Quantum free energy of a well with threefold symmetry at T = 1/3

With ħ and Boltzmann's constant 1, H = (p_x² + p_y²)/2 + V on the whole plane, and V = (1/2)x² + (1/2)y² + (1/4)(x² − y² + (1/2)x)² + (1/4)(2xy − (1/2)y)² + (1/8)(x² + y²)². Bound F = −T ln Z, where Z = tr e^(−H/T).

Bounds are rounded outwards (lower ones down, upper ones up), and the gaps between them come from the printed numbers, unless stated otherwise.

Expanded, V = (3/8)x⁴ + (3/4)x²y² + (3/8)y⁴ + (1/4)x³ − (3/4)xy² + (9/16)x² + (9/16)y².

Take a Gaussian state centred at 0 with covariances [2/7, 0; 0, 2/7] in position and [8/9, 0; 0, 8/9] in momentum. By Wick, ⟨x⁴⟩ = 12/49, ⟨x²y²⟩ = 4/49, ⟨y⁴⟩ = 12/49, ⟨x³⟩ = 0, ⟨xy²⟩ = 0, ⟨x²⟩ = 2/7 and ⟨y²⟩ = 2/7, so ⟨H⟩ = 8/9 + 9/98 + 3/49 + 9/98 + 9/56 + 9/56 = 2567/1764. The covariances' product has eigenvalues (n + ½)² = 16/63, 16/63, and those Bose occupations give the entropy S = Σ[(n + 1)ln(n + 1) − n ln n] ≈ 0.0517. Any state has ⟨H⟩ − TS ≥ F (Gibbs–Bogoliubov), so F ≤ 1.4380.

Oscillator states |n,m⟩ of frequencies 5/3 and 5/3 have ⟨H⟩ = (81/400)n² + (27/100)nm + (81/400)m² + (181/120)n + (181/120)m + 1729/1200, whose lowest values are 1.441, 3.152, 3.152, 5.133, 5.268, 5.268. By Peierls's inequality their Boltzmann factors sum to at most Z, so all those with n, m ≤ 17 together give F ≤ 1.4370.

From below, V = (3/4)x² + (3/4)y² − 1/8 + P with P = (1/4)(x² − y² + (1/2)x)² + (1/4)(2xy − (1/2)y)² + (1/8)(x² + y² − 1)² ≥ 0. Dropping P lowers every level, and leaves a harmonic well with floor −1/8 and ω² = 3/2, 3/2. The floor plus Σ T ln(2 sinh(ω/2T)), about −0.1250 + 0.6038 + 0.6038, gives F ≥ 1.0826.

Golden–Thompson, tr e^(A+B) ≤ tr e^A e^B, puts F above its classical value: Z ≤ (T/2π) ∫e^(−V/T). The first factor is 0.05305, and interval arithmetic puts the integral at most 1.317, so F ≥ 0.8870.

Jensen's inequality for paths about their centroid (Feynman–Hibbs) smears V with variance 1/(12T) = 1/4 into (3/8)x⁴ + (3/4)x²y² + (3/8)y⁴ + (1/4)x³ − (3/4)xy² + (21/16)x² + (21/16)y² + 15/32. The same formula then bounds Z from below, with an integral of at least 0.17585, so F ≤ 1.5583.

Another split, picked for its gap in a larger basis, is V = (7/4)x² + (7/4)y² − 25/8 + P with P = (1/4)(x² − y² + (1/2)x)² + (1/4)(2xy − (1/2)y)² + (1/8)(x² + y² − 5)². Now keep P, and let Π project on the harmonic well's states of few quanta. The levels of ΠHΠ bound F from above. Replacing P by the smaller PΠ(ΠPΠ)⁻¹ΠP (Bazley–Fox) bounds it from below, and changes only finitely many harmonic levels, so the rest sum exactly. Gaps are relative to the estimated mean energy above V's minimum, Δ ≈ 1.45.
quanta | states | F ≥ | F ≤ | gap/Δ | time
1 | 3 | 1.352 | 1.446 | 6.5% | <0.01 s
2 | 6 | 1.409 | 1.435 | 1.8% | <0.01 s
4 | 15 | 1.42111 | 1.42189 | 0.054% | <0.01 s
6 | 28 | 1.42142 | 1.42157 | 0.010% | <0.01 s
8 | 45 | 1.421456 | 1.421478 | 0.0015% | 0.01 s
12 | 91 | 1.4214636 | 1.4214640 | 2.8×10⁻⁵% | 0.03 s
With 15 states the first levels lie in [1.4260, 1.4266], [3.05, 3.09], [3.05, 3.09], [4.89, 4.96], [4.89, 4.96], [5.02, 5.08]. With the first split, 45 states would leave an unrounded gap of 0.020% of Δ.

These are the bounds on F over a range of temperatures, with each simple method's parameters chosen anew.
T | harmonic: F ≥ | classical: F ≥ | 91 states | Gaussian: F ≤ | Peierls: F ≤ | Hibbs: F ≤
2/3 | 0.868 | 0.964 | [1.312, 1.313] | 1.338 | 1.340 | 1.340
1/3 | 1.082 | 0.887 | [1.421, 1.422] | 1.438 | 1.437 | 1.559
1/6 | 1.101 | 0.652 | [1.426, 1.427] | 1.442 | 1.441 | 2.151
1/12 | 1.103 | 0.434 | [1.426, 1.427] | 1.442 | 1.441 | 4.704